Ising model on the stuffed honeycomb lattice, with J₁, J₁′, J₂′, J₃ and h

The infinite stuffed honeycomb lattice consists of the integer points (x, y), of type A where x − y is divisible by 3 and B elsewhere, with metric R² = x² + xy + y². Each site has a spin σ = ±1, and H = Σ J σᵢσⱼ − Σ h σᵢ, counting each pair once, with couplings labelled by symmetry class.

class | R² | example | pairs per site
1 | 1 | (0,0) to (1,0), A–B | 2
1′ | 1 | (1,0) to (0,1), B–B | 1
2′ | 3 | (0,0) to (1,1), A–A | 1
3 | 4 | (0,0) to (2,0), A–B | 2

Bound the ground-state energy per site, E₀, for (J₁, J₁′, J₂′, J₃, h) = (20, 21, 8, −1, 138), (3, −3, 1, −1, 8), (−3, −1, 1, 1, 1), (3, 1, 1, −1, 10), (5, −1, −1, −5, 2) and (20, 17, −3, −4, 56).

With spatial averages M = ⟨σ⟩ and C = ⟨σᵢσⱼ⟩, the energy per site is E = 2J₁C₁ + J₁′C₁′ + J₂′C₂′ + 2J₃C₃ − (1/3)hM_A − (2/3)hM_B. An inequality that holds in every state of a small cluster can be averaged over all the cluster's symmetry images. That makes it a linear constraint on these moments in any configuration, periodic or not. Below, a, b, c, … are the values on a cluster's sites, in order, and brackets give the classes of their pairs. Each step adds a constraint that the last optimum violates, and minimizes E again. The steps were picked from a wider search, with the final certificate known.

For (20, 21, 8, −1, 138), E = −46M_A − 92M_B + 40C₁ + 21C₁′ + 8C₂′ − 2C₃. Term by term, E ≥ −209 at the moments (M_A, M_B, C₁, C₁′, C₂′, C₃) = (1, 1, −1, −1, −1, 1).
On the pair a (0,0), b (1,0) [types AB; in class 1], L₁ = ⟨(1−a)(1−b)⟩ = 1 − M_A − M_B + C₁ ≥ 0. It was −2 at the last optimum; now linear programming gives E ≥ −129 at (1, 1, 1, −1, −1, 1).
On (1,0), (0,1) [types BB; in class 1′], L₂ = ⟨(1−a)(1−b)⟩ = 1 − 2M_B + C₁′ ≥ 0. It was −2; now E ≥ −87 at (1, 1, 1, 1, −1, 1).
On (0,0), (1,1) [types AA; in class 2′], L₃ = ⟨(1−a)(1−b)⟩ = 1 − 2M_A + C₂′ ≥ 0. It was −2; now E ≥ −81 at (0, 1, 0, 1, −1, 1).
On (0,0), (2,0) [types AB; in class 3], L₄ = ⟨(1+a)(1−b)⟩ = 1 + M_A − M_B − C₃ ≥ 0. It was −1; now E ≥ −79 at (0, 1, 0, 1, −1, 0).
On the equilateral triangle a (2,−1), b (0,0), c (1,1) [types AAA; all pairs in class 2′], ⟨(a+b+c)²⟩ = 3 + 6C₂′ ≥ 1, as the sum is odd, so L₅ = 1 + 3C₂′ ≥ 0. It was −2; now E ≥ −229/3 at (1/3, 1, 1/3, 1, −1/3, 1/3).
The certificate is E + 229/3 = 40L₁ + 21L₂ + 4L₃ + 2L₄ + (4/3)L₅ + 8(1 − M_B), in which no term is negative. From above, a search of periodic cells suggests σ = −1 only at (0,0), with periods (3,0), (0,3) (9-site √3×√3 cell). Per cell 6 of 18, 0 of 9, 6 of 9 and 6 of 18 pairs are antiparallel, which matches the optimum, so E₀ = −229/3.
Relative to the ordering energy (a uniformly random configuration’s energy minus this one’s), 229/3, the gap went 174%, 69%, 14%, 6.1%, 3.5%, 0, and dropping one constraint reopens it to 98% (L₁), 55% (L₂), 7.0% (L₃), 1.7% (L₄) or 3.5% (L₅). For general couplings the multipliers are 2J₁ on L₁, J₁′ on L₂, (h − 6J₁ − 6J₃)/6 on L₃, −2J₃ on L₄, (6J₁ + 6J₂′ + 6J₃ − h)/18 on L₅ and (6J₃ + 2h − 6J₁ − 6J₁′)/3 on (1 − M_B). Varying h alone, the proof holds for 126 ≤ h ≤ 162. Above 162 the structure is beaten by σ = +1 everywhere, with moments (1, 1, 1, 1, 1, 1).

For (3, −3, 1, −1, 8), E = −(8/3)M_A − (16/3)M_B + 6C₁ − 3C₁′ + C₂′ − 2C₃. With L₁ to L₅, E ≥ −34/3 at (0, 0, −1, 1, −1/3, 1).
On (0,0), (1,0), (2,0) [types ABB; ab in class 1; bc in 1′; ac in 3], (a+b−c)² ≥ 1 gives L₆ = 1 + C₁ − C₁′ − C₃ ≥ 0. It was −2; now E ≥ −10 at (−1, 1, −1, 1, −1/3, −1).
On the sites of L₃, L₇ = ⟨(1+a)(1+b)⟩ = 1 + 2M_A + C₂′ ≥ 0. It was −4/3; now E ≥ −82/9 at (−1/3, 1, −1/3, 1, −1/3, −1/3).
The certificate is E + 82/9 = (14/3)L₁ + (2/3)L₄ + (1/9)L₅ + (4/3)L₆ + (2/3)L₇ + (5/3)(1 − C₁′). Take σ = −1 only at (0,0), (2,2), with periods (3,0), (0,3) (9-site √3×√3 cell). Per cell 12 of 18, 0 of 9, 6 of 9 and 12 of 18 pairs are antiparallel, which matches the optimum, so E₀ = −82/9.
Relative to the ordering energy, 82/9, the gap went 24%, 9.8%, 0, and dropping one constraint reopens it to 54% (L₁), 2.4% (L₅), 24% (L₆) or 9.8% (L₇). Dropping just L₄ costs nothing. The simpler choice of σ = −1 on type A and σ = +1 on type B has moments (−1, 1, −1, 1, 1, −1), so the certificate's nonzero term is L₅ = 4, and it lies (1/9)·4 = 4/9 above the lower bound.

For (−3, −1, 1, 1, 1), E = −(1/3)M_A − (2/3)M_B − 6C₁ − C₁′ + C₂′ + 2C₃. With L₁ to L₇, E ≥ −91/9 at (1/3, 1, 1, 1, −1/3, −1).
On the sites of L₄, L₈ = ⟨(1−a)(1−b)⟩ = 1 − M_A − M_B + C₃ ≥ 0. It was −4/3; now E ≥ −85/9 at (−1/3, 1/3, 1, 1, −1/3, −1).
On the sites of L₆, (a−b+c)² ≥ 1 gives L₉ = 1 − C₁ − C₁′ + C₃ ≥ 0. It was −2; now E ≥ −22/3 at (0, 0, 1, −1, −1/3, −1).
On (0,0), (1,0), (1,1) [types ABA; ab, bc in 1; ac in 2′], (a−b+c)² ≥ 1 gives L₁₀ = 1 − 2C₁ + C₂′ ≥ 0. It was −4/3; now E ≥ −6 at (0, 0, 1, −1, 1, −1).
On (0,0), (2,0), (1,1) [types ABA; bc in 1; ac in 2′; ab in 3], (a+b−c)² ≥ 1 gives L₁₁ = 1 − C₁ − C₂′ + C₃ ≥ 0. It was −2; now E ≥ −5 at (1, 1, 1, 1, 1, 1).
The certificate is E + 5 = (1/3)L₂ + (1/6)L₃ + (4/3)L₉ + (3/2)L₁₀ + (2/3)L₁₁ + (1 − C₁). Take σ = +1 everywhere. Per cell 0 of 6, 0 of 3, 0 of 3 and 0 of 6 pairs are antiparallel, which matches the optimum, so E₀ = −5.
Relative to the ordering energy, 5, the gap went 102%, 89%, 47%, 20%, 0, and dropping one constraint reopens it to 10% (L₉), 40% (L₁₀) or 20% (L₁₁). Dropping just L₂ or L₃ costs nothing. For general couplings the multipliers are h/3 on L₂, h/6 on L₃, (h − 3J₁′)/3 on L₉, (2J₁′ + 2J₂′ + 4J₃ − h)/2 on L₁₀, (3J₁′ + 6J₃ − h)/3 on L₁₁ and h − 2J₁ − 2J₁′ − 2J₂′ − 6J₃ on (1 − C₁). Varying h alone, the proof holds for 0 ≤ h ≤ 3.

For (3, 1, 1, −1, 10), E = −(10/3)M_A − (20/3)M_B + 6C₁ + C₁′ + C₂′ − 2C₃. With L₁ to L₁₁, E ≥ −28/3 at (0, 0, −1, −1, −1/3, 1).
On (0,0), (1,0), (0,1) [types ABB; ab, ac in 1; bc in 1′], (a+b+c)² ≥ 1 gives L₁₂ = 1 + 2C₁ + C₁′ ≥ 0. It was −2; now E ≥ −8 at (1/3, 1/3, −1/3, −1/3, −1/3, 1).
On the rhombus a (0,0), b (1,0), c (0,1), d (1,1) [types ABBA; ab, ac, bd, cd in 1; bc in 1′; ad in 2′], ⟨(a+b+c+d−1)²⟩ = 5 − 4M_A − 4M_B + 8C₁ + 2C₁′ + 2C₂′ ≥ 1, so L₁₃ = 2 − 2M_A − 2M_B + 4C₁ + C₁′ + C₂′ ≥ 0. It was −4/3; now E ≥ −7 at (1/2, 1/2, 0, 0, 0, 1).
The certificate is E + 7 = 3L₁ + (1/4)L₂ + (1/4)L₃ + (5/3)L₄ + (3/4)L₁₃ + (1/3)(1 − C₃). Take σ = −1 only at (0,0), (2,0), (0,2), with periods (2,2), (−2,4) (12-site 2×2 cell). Per cell 12 of 24, 6 of 12, 6 of 12 and 0 of 24 pairs are antiparallel, which matches the optimum, so E₀ = −7.
Relative to the ordering energy, 7, the gap went 33%, 14%, 0, and dropping one constraint reopens it to 11% (L₁), 4.8% (L₂), 1.6% (L₃) or 14% (L₁₃). Dropping just L₄ costs nothing. As C₁ = −(1/4)L₂ − (1/4)L₃ + (1/4)L₁₃, any configuration within ε of E₀ has −ε ≤ C₁ ≤ (1/3)ε.

For (5, −1, −1, −5, 2), E = −(2/3)M_A − (4/3)M_B + 10C₁ − C₁′ − C₂′ − 10C₃. With L₁ to L₁₃, E ≥ −44/3 at (1/3, 1/3, −1/3, −1/3, 1, 1).
On the sites of L₁₁, (b+c−a)² ≥ 1 gives L₁₄ = 1 + C₁ − C₂′ − C₃ ≥ 0. It was −4/3; now E ≥ −38/3 at (0, 0, −1/3, −1/3, −1/3, 1).
The certificate is E + 38/3 = (1/3)L₄ + (19/6)L₆ + (5/3)L₁₂ + (1/2)L₁₃ + (3/2)L₁₄ + 5(1 − C₃). Take σ = −1 only where x + y ≡ 0 mod 2 (6-site cell). Per cell 8 of 12, 4 of 6, 4 of 6 and 0 of 12 pairs are antiparallel, which matches the optimum, so E₀ = −38/3.
Relative to the ordering energy, 38/3, the gap went 16%, 0, and dropping one constraint reopens it to 1.8% (L₄), 16% (L₆), 5.3% (L₁₃) or 16% (L₁₄). Dropping just L₁₂ costs nothing. The simpler choice of σ = +1 everywhere has moments (1, 1, 1, 1, 1, 1), so the certificate's nonzero terms are L₁₂ = 4 and L₁₃ = 4, and it lies (5/3)·4 + (1/2)·4 = 26/3 above the lower bound.

For (20, 17, −3, −4, 56), E = −(56/3)M_A − (112/3)M_B + 40C₁ + 17C₁′ − 3C₂′ − 8C₃. With L₁ to L₁₄, E ≥ −116/3 at (1, 0, 0, −1, 1, 0).
The certificate is E + 116/3 = (23/3)L₁ + (59/6)L₂ + (13/6)L₁₂ + 5L₁₃ + 8L₁₄ + (1 − M_A). Take σ = −1 only where x − y ≡ 1 mod 3 (3-site cell). Per cell 3 of 6, 3 of 3, 0 of 3 and 3 of 6 pairs are antiparallel, which matches the optimum, so E₀ = −116/3.
Relative to the ordering energy, 116/3, dropping one constraint reopens the gap to 0.86% (L₁), 48% (L₂), 16% (L₁₃) or 26% (L₁₄). Dropping just L₁₂ costs nothing. As C₂′ = 1 − 2L₁ − L₁₂ + L₁₃, and C₂′ ≤ 1 always, any configuration within ε of E₀ has 1 − (6/13)ε ≤ C₂′ ≤ 1.

The searches whose results were kept took 0.4 s.